H₅⁴⁺ as a bow tie: a two-sided bound from Temple's inequality, with the next level bounded by Sturmians

An electron moves around these fixed nuclei, with positions (x, y, z) in bohr:
  1: charge 1 at (0, 0, 0)
  2: charge 1 at (1.57, 0.72, 0)
  3: charge 1 at (1.57, −0.72, 0)
  4: charge 1 at (−1.57, 0.72, 0)
  5: charge 1 at (−1.57, −0.72, 0)
E is the ground-state energy. In atomic units, without the constant repulsion between the nuclei, H = −∇²/2 + V, where V is the sum over the nuclei of −(charge)/(distance from the nucleus). Write Δ for ∇².
A variational calculation with many Gaussians gives E ≈ −2.8353 (computed). It guides the search, but the proof does not rely on it. The task is to bound E from both sides, without a basis set. Proved bounds are rounded outwards at each step, and the window comes from the printed bounds.

Let E₁ be the next level among states that are even in x, y and z, as the lowest one is. On these states (H − E)(H − E₁) ≥ 0, as no level lies between. For a trial state with mean ⟨H⟩ < E₁ and variance σ² = ⟨H²⟩ − ⟨H⟩², that gives
  ⟨H⟩ − σ²/(E₁ − ⟨H⟩) ≤ E ≤ ⟨H⟩ (Temple's inequality).
E₁ may be replaced by a proved lower bound that is still above ⟨H⟩, but not by a variational estimate, which is too high. So first bound E₁ from below.

Let T = (k² − ∇²)/2. By the Birman–Schwinger principle, H has as many levels below −k²/2 as −kT⁻¹V has eigenvalues above k. For one nucleus of charge Z, that operator's eigenvalues are Z/n, and its eigenfunctions are the Sturmians of shell n, which are hydrogen-like orbitals that all have the exponent k. Keep the shells n ≤ N on each nucleus, and raise its other eigenvalues to Z/(N + 1). In the inner product ⟨f|T|g⟩, that gives
  −kT⁻¹V ≤ C + F,
where the number C is the sum of Z/(N + 1) over the nuclei, and F is the sum of Z(1/n − 1/(N + 1)) times the projection on each shell that is kept. F has finite rank, so its eigenvalues are those of a small matrix of the Sturmians' overlaps. These are polynomials times exponentials, such as (1 + kR) exp(−kR) for two 1s Sturmians a distance R apart. If C plus F's second largest eigenvalue on these states is at most k, then E₁ ≥ −k²/2. Each step tries one more shell on each group of nuclei, up to N = 3, and keeps the best if it gains enough. Here are the smallest such k, rounded up, as shells are added, where N is listed for the groups of nuclei {1} and {2, 3, 4, 5}:
  N | size of the matrix | C | k | F's two largest eigenvalues | −k²/2, rounded down
  1, 1 | 2 | 2.500 | 2.98 | 0.559, 0.478 | −4.45
  2, 1 | 3 | 2.333 | 2.87 | 0.684, 0.536 | −4.12
  1, 2 | 5 | 1.833 | 2.36 | 0.864, 0.524 | −2.79 (kept)
  2, 2 | 6 | 1.667 | 2.3 | 0.966, 0.630 | −2.65
  1, 3 | 11 | 1.500 | 2.18 | 1.117, 0.673 | −2.38 (kept)
  2, 3 | 12 | 1.333 | 2.08 | 1.285, 0.745 | −2.17 (kept)
  3, 3 | 15 | 1.250 | 2.06 | 1.375, 0.805 | −2.13 (kept)
At k = 2.06, the condition was verified in interval arithmetic, which proves E₁ ≥ −2.13.

Terms that are alike share a coefficient, and are written as sums:
  Σ is over all the nuclei
  Σ_A is over nucleus 1
  Σ_B is over nuclei 2, 3, 4 and 5
  Σ_K is over the pairs (2, 3) and (4, 5), 1.4 apart
  Σ_L is over the pairs (1, 2), (1, 3), (1, 4) and (1, 5), 1.7 apart
  Σ_T is over the triples (1, 2, 3) and (1, 4, 5)
Inside a sum, a, b and d are the electron's distances from the first, second and third nucleus. So |∇a| = 1 and Δa = 2/a, and c = ∇a·∇b is the cosine of the angle between the directions to the two nuclei. Also r² = x² + y² + z².

Now take ψ = P, with P a combination of Slater-like functions, so that Hψ = VP − ΔP/2. The variance is the mean square of Hψ/ψ − ⟨H⟩, the deviation of the local energy. The tables of regions show where that is large, but do not steer the search. Each round scans a fixed list of functions, with exponents and constants sized from the variational calculation, skipping any that are nearly combinations of those in use. Of the candidates that do not raise ⟨H⟩ too far, it keeps the one that gives the least σ². The others shown are sampled afterwards, favouring a low σ² or ⟨H⟩ but leaving out near-ties with the one kept. These rounds are only computed, and the last state is then treated rigorously.

Using the computed E, draw an exponent at random near 0.9√(−2E), and round it. Start with equal orbitals on all the nuclei, P = Σ(exp(−2.2a)).
Then ⟨H⟩ ≈ −2.47 and σ² ≈ 4.1. Temple's correction is about 4.1/0.34 ≈ 12.

Round 1. The variance comes from these regions:
  region | probability | share of σ² | mean deviation there
  within 0.5 of nucleus 1 | 7% | 15% | 1.1
  within 0.5 of nucleus 2, 3, 4 or 5 | 24% | 72% | 1.8
  in between | 68% | 13% | −0.7
  over 2 from every nucleus | 1% | under 0.5% | −0.7
Some of the candidates have these Laplacians:
  f = Σ_L((a + b) exp(−1.1a − 1.1b)), Δf = Σ_L((2/a − 2.2(a + b)/a + 2/b − 2.2(a + b)/b − 4.4(1 + c) + 2.42(1 + c)(a + b)) exp(−1.1a − 1.1b)).
  f = Σ_B(exp(−2.2a)), Δf = Σ_B((4.84 − 4.4/a) exp(−2.2a)).
  f = r² exp(−2.2√(1 + r²)), Δf = (6 + 4.84r⁴/(1 + r²) + 2.2r⁴/((1 + r²)√(1 + r²)) − 15.4r²/√(1 + r²)) exp(−2.2√(1 + r²)).
  f = Σ_L((b² − a²) exp(−6b)), Δf = Σ_L((12a²/b − 36b − 36a² + 24ac + 36b²) exp(−6b)).
With the coefficients that minimize σ² for each of the 89 candidates, the results include:
  function | its coefficient | ⟨H⟩ | σ²
  Σ_L((a + b) exp(−1.1a − 1.1b)) | 3.1 | −2.818 | 0.0502
  Σ_B(exp(−2.2a)) | −0.32 | −2.524 | 4.04
  r² exp(−2.2√(1 + r²)) | 15 | −2.529 | 0.576
  Σ_L((b² − a²) exp(−6b)) | 0.10 | −2.562 | 1.78
  Σ_T((a + b + d) exp(−0.74a − 0.74b − 0.74d)) | 4.5 | −2.801 | 0.0564
Keep Σ_L((a + b) exp(−1.1a − 1.1b)). Rounded, P = Σ(exp(−2.2a)) + 3 Σ_L((a + b) exp(−1.1a − 1.1b)).
Then ⟨H⟩ ≈ −2.819 and σ² ≈ 0.050. Temple's correction is about 0.050/0.69 ≈ 0.072.

Round 2. The variance comes from these regions:
  region | probability | share of σ² | mean deviation there
  within 0.5 of nucleus 1 | 7% | 19% | −0.28
  within 0.5 of nucleus 2, 3, 4 or 5 | 8% | 24% | −0.05
  in between | 83% | 54% | 0.02
  over 2 from every nucleus | 2% | 3% | 0.26
Some of the candidates have these Laplacians:
  f = z² exp(−2.2√(1 + r²))/(1 + r²), Δf = (2/(1 + r²) − 15.4z²/((1 + r²)√(1 + r²)) − 14z²/(1 + r²)² + 4.84r²z²/(1 + r²)² + 11r²z²/((1 + r²)²√(1 + r²)) + 8r²z²/(1 + r²)³) exp(−2.2√(1 + r²)).
  f = Σ_L(exp(−1.1a − 1.1b)), Δf = Σ_L((−2.2/a − 2.2/b + 2.42(1 + c)) exp(−1.1a − 1.1b)).
  f = Σ_L(exp(−1.1a − 1.1b)/(a + b)), Δf = Σ_L((−2.2/(a(a + b)) − 2.2/(b(a + b)) + 2.42(1 + c)/(a + b) − 2/(a(a + b)²) − 2/(b(a + b)²) + 4.4(1 + c)/(a + b)² + 4(1 + c)/(a + b)³) exp(−1.1a − 1.1b)).
  f = Σ_A(exp(−6a)), Δf = Σ_A((36 − 12/a) exp(−6a)).
  f = Σ_L(ab exp(−1.1a − 1.1b)), Δf = Σ_L((2a/b + 2b/a − 2.2a(2 + c) − 2.2b(2 + c) + 2c + 2.42ab(1 + c)) exp(−1.1a − 1.1b)).
  f = Σ_L(a exp(−2.2b)), Δf = Σ_L((2/a − 4.4a/b + 4.84a − 4.4c) exp(−2.2b)).
With the coefficients that minimize σ² for each of the 88 candidates, the results include:
  function | its coefficient | ⟨H⟩ | σ²
  z² exp(−2.2√(1 + r²))/(1 + r²) | −6.8 | −2.8207 | 0.0426
  Σ_L(exp(−1.1a − 1.1b)) | 6.8 | −2.8320 | 0.00897
  Σ_L(exp(−1.1a − 1.1b)/(a + b)) | 6.1 | −2.8293 | 0.0161
  Σ_A(exp(−6a)) | 0.18 | −2.8182 | 0.0452
  Σ_L(ab exp(−1.1a − 1.1b)) | −3.1 | −2.8301 | 0.0181
  Σ_L(a exp(−2.2b)) | −0.29 | −2.8250 | 0.0240
Keep Σ_L(exp(−1.1a − 1.1b)). Rounded, P = Σ(exp(−2.2a)) + 3 Σ_L((a + b) exp(−1.1a − 1.1b)) + 7 Σ_L(exp(−1.1a − 1.1b)).
Then ⟨H⟩ ≈ −2.832 and σ² ≈ 0.0090. Temple's correction is about 0.0090/0.70 ≈ 0.013.

Round 3. The variance comes from these regions:
  region | probability | share of σ² | mean deviation there
  within 0.5 of nucleus 1 | 9% | 2% | −0.006
  within 0.5 of nucleus 2, 3, 4 or 5 | 7% | 26% | −0.11
  in between | 82% | 69% | 0.01
  over 2 from every nucleus | 2% | 3% | 0.12
Some of the candidates have these Laplacians:
  f = Σ_L(exp(−2.2a)/(1 + b)), Δf = Σ_L((−4.4/(a(1 + b)) + 4.84/(1 + b) − 2/(b(1 + b)²) + 4.4c/(1 + b)² + 2/(1 + b)³) exp(−2.2a)).
  f = z² exp(−4√(1 + r²)), Δf = (2 + 16r²z²/(1 + r²) + 4r²z²/((1 + r²)√(1 + r²)) − 28z²/√(1 + r²)) exp(−4√(1 + r²)).
  f = Σ_B(a² exp(−4a)), Δf = Σ_B((6 − 24a + 16a²) exp(−4a)).
  f = Σ_K(b² exp(−2.2a) + a² exp(−2.2b)), Δf = Σ_K((6 − 4.4b²/a + 4.84b² − 8.8bc) exp(−2.2a) + (6 − 4.4a²/b + 4.84a² − 8.8ac) exp(−2.2b)).
  f = Σ_K(exp(−1.1a − 1.1b)), Δf = Σ_K((−2.2/a − 2.2/b + 2.42(1 + c)) exp(−1.1a − 1.1b)).
With the coefficients that minimize σ² for each of the 87 candidates, the results include:
  function | its coefficient | ⟨H⟩ | σ²
  Σ_L(exp(−2.2a)/(1 + b)) | no gain (meaning under about 1%)
  z² exp(−4√(1 + r²)) | 11 | −2.83197 | 0.00878
  Σ_B(a² exp(−4a)) | 0.99 | −2.83282 | 0.00816
  Σ_K(b² exp(−2.2a) + a² exp(−2.2b)) | −0.13 | −2.83320 | 0.00468
  Σ_L(exp(−1.1a − 1.1b)/(a + b)) | −3.9 | −2.83255 | 0.00777
  Σ_K(exp(−1.1a − 1.1b)) | 3.0 | −2.83461 | 0.00276
Keep Σ_K(exp(−1.1a − 1.1b)). Rounded, P = Σ(exp(−2.2a)) + 3.2 Σ_L((a + b) exp(−1.1a − 1.1b)) + 8 Σ_L(exp(−1.1a − 1.1b)) + 3 Σ_K(exp(−1.1a − 1.1b)).
Then ⟨H⟩ ≈ −2.8346 and σ² ≈ 0.0028. Temple's correction is about 0.0028/0.70 ≈ 0.0040.

Round 4. The variance comes from these regions:
  region | probability | share of σ² | mean deviation there
  within 0.5 of nucleus 1 | 9% | 24% | −0.07
  within 0.5 of nucleus 2, 3, 4 or 5 | 8% | 14% | −0.01
  in between | 82% | 56% | 0.007
  over 2 from every nucleus | 1% | 6% | 0.10
Some of the candidates have these Laplacians:
  f = x² exp(−2.2√(1 + r²))/(1 + r²), Δf = (2/(1 + r²) − 15.4x²/((1 + r²)√(1 + r²)) − 14x²/(1 + r²)² + 4.84r²x²/(1 + r²)² + 11r²x²/((1 + r²)²√(1 + r²)) + 8r²x²/(1 + r²)³) exp(−2.2√(1 + r²)).
  f = Σ_B(exp(−6a)), Δf = Σ_B((36 − 12/a) exp(−6a)).
  f = Σ_A(a² exp(−4a)), Δf = Σ_A((6 − 24a + 16a²) exp(−4a)).
With the coefficients that minimize σ² for each of the 86 candidates, the results include:
  function | its coefficient | ⟨H⟩ | σ²
  Σ_L(ab exp(−1.1a − 1.1b)) | −1.5 | −2.83518 | 4.90×10⁻⁴
  x² exp(−2.2√(1 + r²))/(1 + r²) | −8.5 | −2.83495 | 0.00132
  Σ_B(exp(−6a)) | −0.077 | −2.83454 | 0.00198
  Σ_A(a² exp(−4a)) | −0.71 | −2.83453 | 0.00269
Keep Σ_L(ab exp(−1.1a − 1.1b)). Rounded, P = Σ(exp(−2.2a)) + 6 Σ_L((a + b) exp(−1.1a − 1.1b)) + 7 Σ_L(exp(−1.1a − 1.1b)) + 4 Σ_K(exp(−1.1a − 1.1b)) − 1.55 Σ_L(ab exp(−1.1a − 1.1b)).
Then ⟨H⟩ ≈ −2.83518 and σ² ≈ 4.9×10⁻⁴. Temple's correction is about 4.9×10⁻⁴/0.71 ≈ 6.9×10⁻⁴.

Round 5. The variance comes from these regions:
  region | probability | share of σ² | mean deviation there
  within 0.5 of nucleus 1 | 9% | 1% | −0.005
  within 0.5 of nucleus 2, 3, 4 or 5 | 8% | 17% | −0.012
  in between | 82% | 79% | 0.002
  over 2 from every nucleus | 1% | 3% | −0.032
Some of the candidates have these Laplacians:
  f = Σ_K(b exp(−2.2a) + a exp(−2.2b)), Δf = Σ_K((2/b − 4.4b/a + 4.84b − 4.4c) exp(−2.2a) + (2/a − 4.4a/b + 4.84a − 4.4c) exp(−2.2b)).
  f = z² exp(−2.2√(3 + r²))/(3 + r²), Δf = (2/(3 + r²) − 15.4z²/((3 + r²)√(3 + r²)) − 14z²/(3 + r²)² + 4.84r²z²/(3 + r²)² + 11r²z²/((3 + r²)²√(3 + r²)) + 8r²z²/(3 + r²)³) exp(−2.2√(3 + r²)).
  f = Σ_L(exp(−1.76a − 0.44b)), Δf = Σ_L((−3.52/a − 0.88/b + 0.1936(17 + 8c)) exp(−1.76a − 0.44b)).
  f = x² exp(−2.2√(3 + r²))/(3 + r²), Δf = (2/(3 + r²) − 15.4x²/((3 + r²)√(3 + r²)) − 14x²/(3 + r²)² + 4.84r²x²/(3 + r²)² + 11r²x²/((3 + r²)²√(3 + r²)) + 8r²x²/(3 + r²)³) exp(−2.2√(3 + r²)).
With the coefficients that minimize σ² for each of the 85 candidates, the results include:
  function | its coefficient | ⟨H⟩ | σ²
  Σ_K(b exp(−2.2a) + a exp(−2.2b)) | no gain
  z² exp(−2.2√(3 + r²))/(3 + r²) | 13 | −2.83521 | 4.18×10⁻⁴
  Σ_L(exp(−1.76a − 0.44b)) | 0.046 | −2.83519 | 4.82×10⁻⁴
  r² exp(−2.2√(1 + r²)) | no gain
  x² exp(−2.2√(1 + r²))/(1 + r²) | −2.8 | −2.83520 | 4.13×10⁻⁴
  x² exp(−2.2√(3 + r²))/(3 + r²) | −25 | −2.83520 | 3.89×10⁻⁴
Keep x² exp(−2.2√(3 + r²))/(3 + r²). Rounded, P = Σ(exp(−2.2a)) + 6 Σ_L((a + b) exp(−1.1a − 1.1b)) + 8 Σ_L(exp(−1.1a − 1.1b)) + 4.2 Σ_K(exp(−1.1a − 1.1b)) − 1.46 Σ_L(ab exp(−1.1a − 1.1b)) − 30x² exp(−2.2√(3 + r²))/(3 + r²).
Then ⟨H⟩ ≈ −2.83518 and σ² ≈ 4.0×10⁻⁴. Temple's correction is about 4.0×10⁻⁴/0.71 ≈ 5.6×10⁻⁴.
One more round still finds a gain, but only five rounds were planned, so stop here.

For the last state kept, integration with interval arithmetic on boxes, with separate bounds at the nuclei and far away, gives −2.835229 ≤ ⟨H⟩ ≤ −2.835135 and σ² ≤ 4.02×10⁻⁴. Temple's correction is at most 4.02×10⁻⁴/0.705 ≤ 5.71×10⁻⁴, which proves −2.835800 ≤ E ≤ −2.835135, a window of 6.7×10⁻⁴.